Which operators carry a lower bound: 7 electrons in 5 orbitals of HS···H···H with H1 2.03 Å from S and 0.82 Å from H4

The reacting complex HS···H···H, with H1 2.03 Å from S and 0.82 Å from H4, in a straight line. It lies in the xy plane. We keep 7 electrons in 5 localized ROHF/6-31G orbitals of the doublet, and freeze the other 12. Filled in the mean field: 1 = s(S), 2 = σ(H1–H4), 3 = pz(S). Half filled: 4 = p(S). Empty: 5 = σ*(H1–H4).

Let a_p and b_p remove an up and a down electron from orbital p, and E_pq = a_p†a_q + b_p†b_q. Then H = Σ h_pq E_pq + ½ Σ (pq|rs) (E_pq E_rs − δ_qr E_ps) is defined by these rounded integrals, with h_pq = h_qp and (pq|rs) = (qp|rs) = (rs|pq). Any others are set to zero. That can drop small repulsion integrals. With that and the rounding, this H is only a model of the active space. Energies are in millihartree.
h11 = −3017, h22 = −2334, h33 = −2524, h44 = −2558, h55 = −1670, h12 = −72, h14 = −86, h15 = 74, h24 = −144, h25 = −201, h45 = 101
(11|11) = 556, (11|22) = 227, (11|33) = 463, (11|44) = 460, (11|55) = 237, (22|22) = 611, (22|33) = 215, (22|44) = 257, (22|55) = 603, (33|33) = 467, (33|44) = 412, (33|55) = 223, (44|44) = 459, (44|55) = 267, (55|55) = 635
(12|12) = 4, (13|13) = 92, (14|14) = 90, (15|15) = 7, (24|24) = 28, (25|25) = 161, (34|34) = 25, (35|35) = 2, (45|45) = 26
(11|12) = 9, (11|14) = −2, (11|15) = −30, (11|24) = 49, (11|25) = 33, (11|45) = −53, (22|12) = −4, (22|14) = 49, (22|15) = 13, (22|24) = −63, (22|25) = 28, (22|45) = 53, (33|12) = 7, (33|15) = −23, (33|24) = 42, (33|25) = 30, (33|45) = −45, (44|12) = 8, (44|14) = −3, (44|15) = −16, (44|24) = 44, (44|25) = 31, (44|45) = −46, (55|12) = −3, (55|14) = 50, (55|15) = 13, (55|24) = −59, (55|25) = 26, (55|45) = 56
(12|14) = 15, (12|15) = −3, (12|24) = 7, (12|25) = 12, (12|45) = −3, (13|23) = 2, (13|35) = −8, (14|15) = −14, (14|25) = 13, (14|45) = 7, (15|24) = −7, (15|25) = −7, (15|45) = 8, (23|34) = 5, (24|25) = 29, (24|45) = −22, (25|45) = −28, (34|35) = −5

E₀ is the lowest energy of this finite-basis H for 7 electrons with total spin 1/2. ⟨H⟩ is linear in the moments γ_pq = ⟨E_pq⟩ and Γ(pq|rs) = ⟨E_pq E_rs⟩ − δ_qr γ_ps, the spin-free one- and two-electron reduced density matrices (RDMs). As H is real, we can take the state to be real, with γ_pq = γ_qp and Γ(pq|rs) = Γ(rs|pq) = Γ(qp|sr). Minimizing ⟨H⟩ over all values of the moments that meet a chosen set of necessary conditions is a semidefinite program, and gives a lower bound (the variational 2-RDM method, or bootstrap).

Our operators are the excitations E_pq, the triplet excitations M_pq = √6 b_p†a_q, the singlet pairs S_pq = b_q a_p + b_p a_q, the triplet pairs T_pq = √6 a_q a_p, the hole pairs S† and T†, and c_p = √2 a_p and c†. The square roots only clear fractions. Averaging a state over all directions of its spin leaves γ and Γ unchanged, so we always do so, for trial states too. Then γ and Γ determine the averages of our operators' products. Normal ordering gives
⟨M_pq†M_rs⟩ = 3δ_pr γ_qs − Γ(qp|rs) − 2Γ(qs|rp)
⟨S_pq†S_rs⟩ = Γ(pr|qs) + Γ(ps|qr)
⟨T_pq†T_rs⟩ = Γ(pr|qs) − Γ(ps|qr)
For holes, add 2δ_pq w_rs + 2δ_rs w_pq − δ_ps w_rq − δ_rq w_ps to each Γ(pq|rs), where w = δ − γ.

The N-representability conditions that we impose are:
- Sum rules, two for the number of electrons and one for the total spin: R = Σ γ_pp − 7, R_pq = Σ_r Γ(pq|rr) − 6γ_pq and V = Σ Γ(pq|qp) + 12 are zero.
- Box bounds: 0 ≤ γ_pp ≤ 2, 0 ≤ Γ(pp|qq) ≤ 4, and any other γ is within ±1 and Γ within ±2.
- ⟨A†A⟩ ≥ 0 for each single operator A above.
- The square O†O has ⟨O†O⟩ ≥ 0 for every real combination O of the operators in a chosen basis, so that their moment matrix ⟨A†B⟩ is positive semidefinite. It has a block for each type of operator, and the constant 1 counts as type E. Complete blocks give the P (S, T), Q (S†, T†) and G (E, M) conditions.

This H is small enough to diagonalize, so we do that first. To make a trial state, we take the main kets of the exact lowest state, and optimize and round their amplitudes. This trial state, which we don't normalize, gives an upper bound. In its kets, pq creates the singlet pair a_p†b_q† + a_q†b_p†, pp creates a_p†b_p†, and a lone p creates a_p†.
ψ = 200|11 22 33 4⟩ − 23|11 33 55 4⟩ − 7|11 33 45 2⟩ + 6|11 33 44 5⟩ − 5|11 33 55 2⟩ − 3|11 25 33 4⟩ − 2|15 33 44 2⟩ − 2|22 33 44 5⟩ − |12 33 55 4⟩ + |25 33 44 1⟩
Its energy is U ≈ −11152.805, and its correlation energy, counted from its first ket, is 22. The orbitals hold 2.00, 1.97, 2.00, 1.00 and 0.03 electrons. By the gap we mean U minus the lower bound, and by a gain or loss a rise or fall of the lower bound. We also use E₀ to judge our progress and decide when to stop.

We start with all 111 operators in the basis. The bound is then −11153.856, and the gap is 1.051. Adding the T1 and T2 conditions as well, ⟨O†O + OO†⟩ ≥ 0 for every cubic O, would leave 0.267. The question is which of our operators the bound needs, if we let the gap grow to a limit of about 3.46. Choices are made before rounding, and ties or very near ties are broken arbitrarily. Gains, losses and computed bounds follow from the rounded gaps, so a very small gain or loss shows as zero. Moments, matrix entries, weights and other diagnostics are each rounded from unrounded values, so they can disagree in the last digits, or show as zero when small. Numbers are computed in floating point unless they are called proved. Proved bounds are rounded outwards, and the windows between them come from the printed numbers, as do percentages. By the minimizer we mean the optimal moments, taken near their analytic centre if they aren't unique.

Leaving aside the smallest blocks:
block | operators | gap without it | gap with no other block
E | 26 | 4.00 | 44.7
M | 25 | 3.15 | 159.0
S | 15 | 1.534 | 1974
S† | 15 | 21.51 | 1481
T | 10 | 1.051 | 5181
T† | 10 | 1.236 | 4824

The dual solution is a certificate: it writes ⟨H⟩ as the bound plus nonnegative terms, such as weighted squares. A term's slack is its value in ψ, so the slacks add up to the gap and show where the bound, or ψ, falls short. In a tight certificate, an operator's square can therefore have a large weight only if the operator nearly annihilates ψ. A certificate's split into squares isn't unique, so squares that we quote in different places can come from different splits.

These are some of the certificate's main squares:
weight | operator | slack
196 | E22 + 0.99 E55 + 0.44 E45 − 2.31 + … | 0.11
169 | M25 − 0.27 M55 − 0.15 M22 − 0.12 M52 + … | 0.25
152 | S15† − 0.36 S24† − 0.06 S25† − 0.06 S12† + … | 0.07
138 | S25 − 0.28 S55 − 0.19 S45 − 0.12 S44 + … | 0.10
134 | E25 + 0.38 E14 + 0.12 E52 − 0.25 + … | 0.07
The sum E22 + E55 counts the electrons in σ(H1–H4) and σ*(H1–H4) together, and that number fluctuates much less than its parts: its variance is 0.0016 in ψ, against 0.057 for E22 alone.
To see why M25 and M52 go together, note that M25|11 33 55 4⟩ = −M52|11 22 33 4⟩. These kets have amplitudes −23 and 200 in ψ, so they cancel in M25 − 0.12 M52. Its square averages to 0.0088 in ψ, against 0.087 for M25 alone.
Since S15† puts an electron into the nearly full s(S), it nearly annihilates ψ, and its square averages to only 0.0007 there.

Losses from leaving out sum rules instead: the R_pp → 0.125; the other R_pq → 0.000; the spin rules → 0.276; all but R → 0.564.

We first remove the whole of blocks T, c and c†, which leaves a gap of 1.051. We then try removing each operator in turn, and drop E13, E23, E31, E32, E33, E34, E35, E43, E53, M13, M23, M31, M32, M34, M35, M43, M53, S11, S13, S23, S33, S34, S35, T25† and T35†, which add little. That leaves a gap of 1.057. From here we remove one operator at a time. Removing an operator is like adding an infinite ε to its diagonal entry in the moment matrix. As ε grows, the bound falls at the rate Z, the operator's diagonal entry in the certificate's Gram matrix. But Z shrinks as other operators take over, at first over the range r = −Z/(dZ/dε). So Zr is a rough guide to the loss. It is usually too low, and far too low if the others can't take over fully. One extra solve gives Z and r for every operator, from the interior-point solver's Hessian on the central path at a barrier weight of gap/200. The first time, we try every removal by solving again. After that we try the four with the least Zr, five at random, and those that lost least when last tried. We take the one that loses least, and the tables show it with a random sample of the others that we tried.

Next we remove S12, which leaves a gap of 1.063.

With 65 operators left, the gap is 1.063. We try 10 removals, and show 7.
operator | Z | r | Zr | loss
E55 | 190 | 0.0042 | 0.80 | 1.289
M21 | 0.21 | 0.053 | 0.011 | 0.011
M33 | 0.32 | 0.045 | 0.014 | 0.010
S15 | 0.36 | 0.021 | 0.008 | 0.012
S55 | 19 | 0.0089 | 0.17 | 0.467
S22† | 4.1 | 0.0027 | 0.011 | 1.343
T15† | 17 | 0.00083 | 0.014 | 0.010
We remove M33, which flips the spin in pz(S).
The new minimizer has Γ(55|55) = 0.0300 (0.0273 in ψ) and Γ(34|53) = −0.014 (−0.005 in ψ; coefficient −10 in ⟨H⟩, counting every term with this moment). For A = M55, B = M33, C = M45 and D = M54,
⟨A†A⟩ = 3γ55 − 3Γ(55|55) = 0.00386
⟨A†B⟩ = −Γ(33|55) − 2Γ(35|53) = 0.00390, ⟨B†B⟩ = 3γ33 − 3Γ(33|33) = 0.0112
⟨A†C⟩ = −3Γ(45|55) = −0.00945, ⟨B†C⟩ = −Γ(33|45) − 2Γ(34|53) = −0.0004, ⟨C†C⟩ = 3γ55 − 2Γ(44|55) − Γ(45|54) = 0.0366
⟨A†D⟩ = 3γ45 − 3Γ(45|55) = 0.033, ⟨B†D⟩ = −Γ(33|45) − 2Γ(34|53) = 0.000, ⟨C†D⟩ = −3Γ(45|45) = 0.013, ⟨D†D⟩ = 3γ44 − 2Γ(44|55) − Γ(45|54) = 2.96
So O = A − 0.3B + 0.26C − 0.01D has ⟨O†O⟩ = −0.00028, against 0.0052 in ψ.

With 64 operators left, the gap is 1.073. We try 10 removals, and show 6.
operator | Z | r | Zr | loss
M44 | 0.43 | 5.0 | 2.2 | 1.740
S14 | 0.018 | 0.62 | 0.011 | 0.011
S15 | 0.36 | 0.021 | 0.008 | 0.011
S22† | 4.7 | 0.0027 | 0.013 | 1.512
S24† | 36 | 0.015 | 0.54 | 20.38
T15† | 19 | 0.00087 | 0.017 | 0.012
We remove S14, which takes a singlet pair from s(S) and p(S).

With 63 operators left, the gap is 1.084. We try 10 removals, and show 6.
operator | Z | r | Zr | loss
E12 | 12 | 0.0010 | 0.012 | 0.013
M21 | 0.23 | 0.053 | 0.012 | 0.012
M42 | 0.17 | 2.2 | 0.37 | 0.620
S15 | 0.40 | 0.021 | 0.008 | 0.012
S34† | 131 | 0.00056 | 0.073 | 20.42
T15† | 18 | 0.00084 | 0.015 | 0.010
We remove T15†, which puts a triplet pair into s(S) and σ*(H1–H4).
The new minimizer has γ55 = 0.0314 (0.0305 in ψ). For A = T15†, B = T24† and C = T45†,
⟨A†A⟩ = 6 − 3γ11 − 3γ55 + Γ(11|55) − Γ(15|51) = 0.00013
⟨A†B⟩ = Γ(12|54) − Γ(14|52) = −0.0043, ⟨B†B⟩ = 6 − 3γ22 − 3γ44 + Γ(22|44) − Γ(24|42) = 0.037
⟨A†C⟩ = −3γ14 + Γ(14|55) − Γ(15|54) = 0.011, ⟨B†C⟩ = 3γ25 + Γ(24|45) − Γ(25|44) = 0.09, ⟨C†C⟩ = 6 − 3γ44 − 3γ55 + Γ(44|55) − Γ(45|54) = 2.94
So O = A + 0.1B − 0.01C has ⟨O†O⟩ = −0.00047, against 0.00059 in ψ.

Next we remove S15, which leaves a gap of 1.106.

With 61 operators left, the gap is 1.106. We try 10 removals, and show 5.
operator | Z | r | Zr | loss
E11 | 18 | 0.0014 | 0.025 | 0.028
M21 | 0.28 | 0.053 | 0.015 | 0.020
S22† | 4.7 | 0.0027 | 0.013 | 1.503
S45† | 0.40 | 0.76 | 0.30 | 20.47
T12† | 17 | 0.0010 | 0.017 | 0.033
We remove M21, which moves an electron from s(S) to σ(H1–H4) and flips its spin.

With 60 operators left, the gap is 1.126. We try 11 removals, and show 8.
operator | Z | r | Zr | loss
E12 | 15 | 0.0010 | 0.015 | 0.024
M11 | 7.1 | 0.0028 | 0.020 | 0.026
M41 | 0.021 | 1.8 | 0.038 | 0.082
S55 | 18 | 0.0094 | 0.17 | 0.437
S22† | 4.8 | 0.0028 | 0.013 | 1.517
S44† | 76 | 0.0061 | 0.46 | 57.4
T13† | 146 | 0.00058 | 0.085 | 0.041
T24† | 0.86 | 0.028 | 0.024 | 0.030
We remove E12, which moves an electron from σ(H1–H4) to s(S).

Next we remove E11, which leaves a gap of 1.164.

With 58 operators left, the gap is 1.164. We try 11 removals, and show 7.
operator | Z | r | Zr | loss
E14 | 25 | 0.00083 | 0.021 | 0.374
M42 | 0.17 | 2.1 | 0.36 | 0.626
T12† | 13 | 0.0012 | 0.016 | 0.051
T13† | 111 | 0.00050 | 0.056 | 0.066
T14† | 125 | 0.0018 | 0.23 | 0.099
T24† | 0.55 | 0.029 | 0.016 | 0.016
T45† | 0.023 | 1.5 | 0.035 | 0.039
We remove T24†, which puts a triplet pair into σ(H1–H4) and p(S).
The new minimizer has γ44 = 1.006 (1.001 in ψ). For A = T14† and B = T24†,
⟨A†A⟩ = 6 − 3γ11 − 3γ44 + Γ(11|44) − Γ(14|41) = 0.00029
⟨A†B⟩ = −3γ12 + Γ(12|44) − Γ(14|42) = −0.0040, ⟨B†B⟩ = 6 − 3γ22 − 3γ44 + Γ(22|44) − Γ(24|42) = 0.037
So O = A + 0.1B has ⟨O†O⟩ = −0.00014, against 0.00016 in ψ.

With 57 operators left, the gap is 1.180. We try 13 removals, and show 7.
operator | Z | r | Zr | loss
E14 | 20 | 0.0013 | 0.026 | 0.366
M11 | 6.5 | 0.0027 | 0.018 | 0.025
M22 | 15 | 0.0074 | 0.11 | 0.144
M25 | 158 | 0.028 | 4.4 | 1.91
S13† | 178 | 0.00029 | 0.052 | 32.1
T12† | 11 | 0.0017 | 0.019 | 0.061
T45† | 0.025 | 1.8 | 0.045 | 0.053
We remove M11, which flips the spin in s(S).
The new minimizer has Γ(55|55) = 0.0304 (0.0273 in ψ) and Γ(15|52) = −0.0036 (−0.0021 in ψ; coefficient −14 in ⟨H⟩). For A = M12, B = M55, C = M11 and D = M22,
⟨A†A⟩ = 3γ22 − 2Γ(11|22) − Γ(12|21) = 0.00194
⟨A†B⟩ = −Γ(12|55) − 2Γ(15|52) = 0.00162, ⟨B†B⟩ = 3γ55 − 3Γ(55|55) = 0.00319
⟨A†C⟩ = 3γ12 − 3Γ(11|12) = 0.00076, ⟨B†C⟩ = −Γ(11|55) − 2Γ(15|51) = −0.00147, ⟨C†C⟩ = 3γ11 − 3Γ(11|11) = 0.0031
⟨A†D⟩ = −3Γ(12|22) = −0.00112, ⟨B†D⟩ = −Γ(22|55) − 2Γ(25|52) = 0.00161, ⟨C†D⟩ = −Γ(11|22) − 2Γ(12|21) = 0, ⟨D†D⟩ = 3γ22 − 3Γ(22|22) = 0.0073
So O = A − 0.9B − 0.6C + 0.3D has ⟨O†O⟩ = −0.00066, against 0.0054 in ψ.

With 56 operators left, the gap is 1.205. We try 11 removals, and show 7.
operator | Z | r | Zr | loss
M25 | 156 | 0.029 | 4.5 | 1.89
M45 | 2.2 | 0.013 | 0.029 | 0.113
S24 | 0.10 | 0.38 | 0.038 | 0.054
S44 | 1.1 | 0.19 | 0.21 | 0.494
T13† | 85 | 0.00024 | 0.020 | 0.050
T14† | 112 | 0.0015 | 0.17 | 0.078
T45† | 0.024 | 1.8 | 0.043 | 0.051
We remove T13†, which puts a triplet pair into s(S) and pz(S). That makes the constant matter more: its loss rises from 1.518 to 2.78.
The new minimizer has γ14 = −0.006 (−0.001 in ψ; coefficient −172 in ⟨H⟩) and γ44 = 1.006 (1.001 in ψ). For A = T13† and B = T34†,
⟨A†A⟩ = 6 − 3γ11 − 3γ33 + Γ(11|33) − Γ(13|31) = 0
⟨A†B⟩ = 3γ14 + Γ(13|34) − Γ(14|33) = −0.0012, ⟨B†B⟩ = 6 − 3γ33 − 3γ44 + Γ(33|44) − Γ(34|43) = 0.0004
So O = A + 0.8B has ⟨O†O⟩ = −0.0017, against 0 in ψ.

With 55 operators left, the gap is 1.255. We try 11 removals, and show 8.
operator | Z | r | Zr | loss
M12 | 27 | 0.0012 | 0.032 | 2.71
M15 | 63 | 0.0047 | 0.30 | 2.88
S24 | 0.10 | 0.37 | 0.037 | 0.041
S45 | 3.1 | 0.0094 | 0.029 | 0.052
S14† | 201 | 0.0031 | 0.62 | 8.25
S55† | 0.12 | 0.29 | 0.035 | 4.12
T23† | 7.3 | 0.026 | 0.19 | 0.226
T34† | 127 | 0.0035 | 0.44 | 0.226
We remove S24, which takes a singlet pair from σ(H1–H4) and p(S). That makes the constant matter more: its loss rises from 2.78 to 3.68.
The new minimizer has Γ(45|45) = −0.007 (0.000 in ψ; coefficient 26 in ⟨H⟩). For A = S55, B = S44, C = S22 and D = S24,
⟨A†A⟩ = 2Γ(55|55) = 0.0610
⟨A†B⟩ = 2Γ(45|45) = −0.0141, ⟨B†B⟩ = 2Γ(44|44) = 0.028
⟨A†C⟩ = 2Γ(25|25) = −0.458, ⟨B†C⟩ = 2Γ(24|24) = 0.002, ⟨C†C⟩ = 2Γ(22|22) = 3.93
⟨A†D⟩ = 2Γ(25|45) = 0.045, ⟨B†D⟩ = 2Γ(24|44) = 0.039, ⟨C†D⟩ = 2Γ(22|24) = 0.03, ⟨D†D⟩ = Γ(22|44) + Γ(24|42) = 0.99
So O = A + 0.5B + 0.12C − 0.07D has ⟨O†O⟩ = −0.0039, against 0.0018 in ψ.

Next we remove S45, which leaves a gap of 1.327.

With 53 operators left, the gap is 1.327. We try 14 removals, and show 8.
operator | Z | r | Zr | loss
E24 | 13 | 0.014 | 0.18 | 0.300
M52 | 2.1 | 2.3 | 4.8 | 1.97
S25 | 16 | 0.00071 | 0.011 | 0.023
S12† | 61 | 0.0024 | 0.15 | 26.09
S25† | 85 | 0.0013 | 0.11 | 0.092
S35† | 1.2 | 0.029 | 0.035 | 52.3
T14† | 136 | 0.0017 | 0.23 | 0.197
T45† | 0.028 | 2.0 | 0.056 | 0.084
We remove S25, which takes a singlet pair from σ(H1–H4) and σ*(H1–H4).
The new minimizer has Γ(45|45) = −0.006 (0.000 in ψ; coefficient 26 in ⟨H⟩). For A = S25, B = S55, C = S44 and D = S22,
⟨A†A⟩ = Γ(22|55) + Γ(25|52) = 0
⟨A†B⟩ = 2Γ(25|55) = −0.00100, ⟨B†B⟩ = 2Γ(55|55) = 0.0613
⟨A†C⟩ = 2Γ(24|54) = 0.0011, ⟨B†C⟩ = 2Γ(45|45) = −0.0130, ⟨C†C⟩ = 2Γ(44|44) = 0.0213
⟨A†D⟩ = 2Γ(22|25) = 0.0114, ⟨B†D⟩ = 2Γ(25|25) = −0.4598, ⟨C†D⟩ = 2Γ(24|24) = 0.003, ⟨D†D⟩ = 2Γ(22|22) = 3.93
So O = A − 0.8B − 0.5C − 0.1D has ⟨O†O⟩ = −0.0016, against 0.0028 in ψ.

Next we remove S25†, which leaves a gap of 1.419.

With 51 operators left, the gap is 1.419. We try 13 removals, and show 8.
operator | Z | r | Zr | loss
E14 | 36 | 0.0024 | 0.086 | 1.99
E25 | 193 | 0.0075 | 1.4 | 4.53
E54 | 0.34 | 0.74 | 0.25 | 0.411
M22 | 30 | 0.022 | 0.66 | 0.937
M41 | 0.026 | 1.9 | 0.049 | 0.096
M45 | 2.1 | 0.018 | 0.038 | 0.159
S35† | 1.2 | 0.033 | 0.040 | 52.3
T45† | 0.027 | 1.8 | 0.049 | 0.070
We remove T45†, which puts a triplet pair into p(S) and σ*(H1–H4).
The new minimizer has γ24 = 0.024 (0.004 in ψ; coefficient −288 in ⟨H⟩). For A = T14†, B = T12† and C = T45†,
⟨A†A⟩ = 6 − 3γ11 − 3γ44 + Γ(11|44) − Γ(14|41) = 0.0001
⟨A†B⟩ = −3γ24 + Γ(11|24) − Γ(12|41) = −0.0004, ⟨B†B⟩ = 6 − 3γ11 − 3γ22 + Γ(11|22) − Γ(12|21) = 0.0018
⟨A†C⟩ = 3γ15 + Γ(14|45) − Γ(15|44) = −0.035, ⟨B†C⟩ = Γ(14|25) − Γ(15|24) = −0.055, ⟨C†C⟩ = 6 − 3γ44 − 3γ55 + Γ(44|55) − Γ(45|54) = 2.94
So O = A + 0.6B + 0.02C has ⟨O†O⟩ = −0.0013, against 0.00042 in ψ.

Next we remove M51, which leaves a gap of 1.564.

With 49 operators left, the gap is 1.564. We try 12 removals, and show 6.
operator | Z | r | Zr | loss
E42 | 0.43 | 0.81 | 0.35 | 0.710
M41 | 0.026 | 2.0 | 0.052 | 0.108
M44 | 0.47 | 5.0 | 2.4 | 1.85
S35† | 1.2 | 0.039 | 0.047 | 52.2
S45† | 0.55 | 0.73 | 0.40 | 20.71
S55† | 0.21 | 0.54 | 0.11 | 4.43
We remove M41, which moves an electron from s(S) to p(S) and flips its spin.
The new minimizer has Γ(11|55) = 0.0626 (0.0603 in ψ) and Γ(12|55) = 0.007 (0.002 in ψ; coefficient −6 in ⟨H⟩). For A = M15, B = M25, C = M41 and D = M42,
⟨A†A⟩ = 3γ55 − 2Γ(11|55) − Γ(15|51) = 0.00239
⟨A†B⟩ = −2Γ(12|55) − Γ(15|52) = −0.0104, ⟨B†B⟩ = 3γ55 − 2Γ(22|55) − Γ(25|52) = 0.094
⟨A†C⟩ = −3Γ(14|15) = −0.066, ⟨B†C⟩ = −Γ(14|25) − 2Γ(15|24) = −0.02, ⟨C†C⟩ = 3γ11 − 2Γ(11|44) − Γ(14|41) = 2.98
⟨A†D⟩ = −2Γ(14|25) − Γ(15|24) = 0.033, ⟨B†D⟩ = −3Γ(24|25) = 0.06, ⟨C†D⟩ = 3γ12 − 2Γ(12|44) − Γ(14|42) = 0.00, ⟨D†D⟩ = 3γ22 − 2Γ(22|44) − Γ(24|42) = 2.94
So O = A + 0.1B + 0.02C − 0.01D has ⟨O†O⟩ = −0.00076, against 0.00057 in ψ.

With 48 operators left, the gap is 1.672. We try 11 removals, and show 8.
operator | Z | r | Zr | loss
E22 | 225 | 0.015 | 3.4 | 11.22
M12 | 21 | 0.0024 | 0.050 | 3.37
M45 | 3.0 | 0.020 | 0.060 | 0.171
S12† | 64 | 0.0059 | 0.38 | 26.35
S13† | 168 | 0.00030 | 0.050 | 40.0
S22† | 19 | 0.011 | 0.21 | 9.97
S35† | 1.2 | 0.039 | 0.047 | 52.3
T14† | 88 | 0.00060 | 0.053 | 0.188
We remove M45, which moves an electron from σ*(H1–H4) to p(S) and flips its spin.
The new minimizer has Γ(55|55) = 0.031 (0.027 in ψ) and Γ(45|55) = 0.0069 (0.0048 in ψ; coefficient 112 in ⟨H⟩). For A = M55 and B = M45,
⟨A†A⟩ = 3γ55 − 3Γ(55|55) = 0.0029
⟨A†B⟩ = −3Γ(45|55) = −0.021, ⟨B†B⟩ = 3γ55 − 2Γ(44|55) − Γ(45|54) = 0.049
So O = A + 0.4B has ⟨O†O⟩ = −0.0061, against 0.0050 in ψ.

Next we remove these, with the gap after each: T12† → 1.971; T14† → 1.971; E51 → 2.210; S22 → 2.460; M24 → 2.768; S55 → 3.04; S44 → 3.04.

With 40 operators left, the gap is 3.04. We try 10 removals, and show 8.
operator | Z | r | Zr | loss
M25 | 125 | 0.042 | 5.3 | 2.04
M55 | 24 | 0.022 | 0.53 | 0.38
S22† | 17 | 0.014 | 0.24 | 13.52
S23† | 24 | 0.0017 | 0.041 | 8.42
S33† | 79 | 0.0021 | 0.17 | 318
S34† | 105 | 0.00057 | 0.060 | 20.65
T23† | 1.9 | 0.047 | 0.089 | 0.12
T34† | 85 | 0.0026 | 0.22 | 0.12
We remove T23†, which puts a triplet pair into σ(H1–H4) and pz(S).

Next we remove T34†, which leaves a gap of 3.16.

Every removal that we try now would take the gap past our limit, so we stop. A check of all the removals shows that the cheapest, of M55, would raise it to 3.48. We end with these 38 operators, for which the bound is −11155.97 and the gap is 3.16:
Block E: all but E11, E12, E13, E23, E31, E32, E33, E34, E35, E43, E51 and E53
Block M: M12, M14, M15, M22, M25, M42, M44, M52, M54, M55
Block S†: all but S25†

Losses don't add. Two operators that can stand in for each other lose more together than the sum, and two that need each other lose less. We try a random 40 of the 480 pairs that share an orbital or a block. These are the three that lose most relative to the sum, the two that lose least, and two more at random:
A | B | without A | without B | without both
E41 | S44† | 0.58 | 61.6 | 235.7
E42 | S14† | 1.27 | 11.21 | 41.6
M15 | S14† | 24.16 | 11.21 | 87.6
M15 | S15† | 24.16 | 110.4 | 167.9
M42 | M44 | 0.66 | 1.45 | 1.65
S11† | S33† | 299 | 318 | 433
S13† | S34† | 40.0 | 40.1 | 80.2

The sum-of-squares certificate for the conditions that we chose, rounded to rational numbers and verified in exact arithmetic, proves E₀ ≥ −11155.97. These are some of its main squares:
weight | operator | slack
287 | E55 + 0.98 E22 − 0.32 E24 − 1.98 + … | 0.22
227 | E25 + 0.22 E14 − 0.19 E15 + 0.13 E52 + … | 0.13
131 | M25 − 0.22 M14 − 0.12 M52 − 0.12 M22 + … | 0.25
109 | S15† − 0.55 S24† − 0.17 S44† − 0.07 S12† + … | 0.15
69 | S12† + 0.47 S22† − 0.11 S24† + 0.04 S45† + … | 0.05
40 | E45 + 0.81 E14 − 0.23 E44 + 0.17 E21 + … | 0.75
The sum E22 + E55 counts the electrons in σ(H1–H4) and σ*(H1–H4) together, and that number fluctuates much less than its parts: its variance is 0.0016 in ψ, against 0.057 for E55 alone.

With the trial state, we have proved −11155.97 ≤ E₀ ≤ −11152.80, a window of 3.17, or 14% of ψ's correlation energy. Our earlier diagonalization gave E₀ ≈ −11153.06, so the lower bound is off by 2.91 and the upper by 0.26.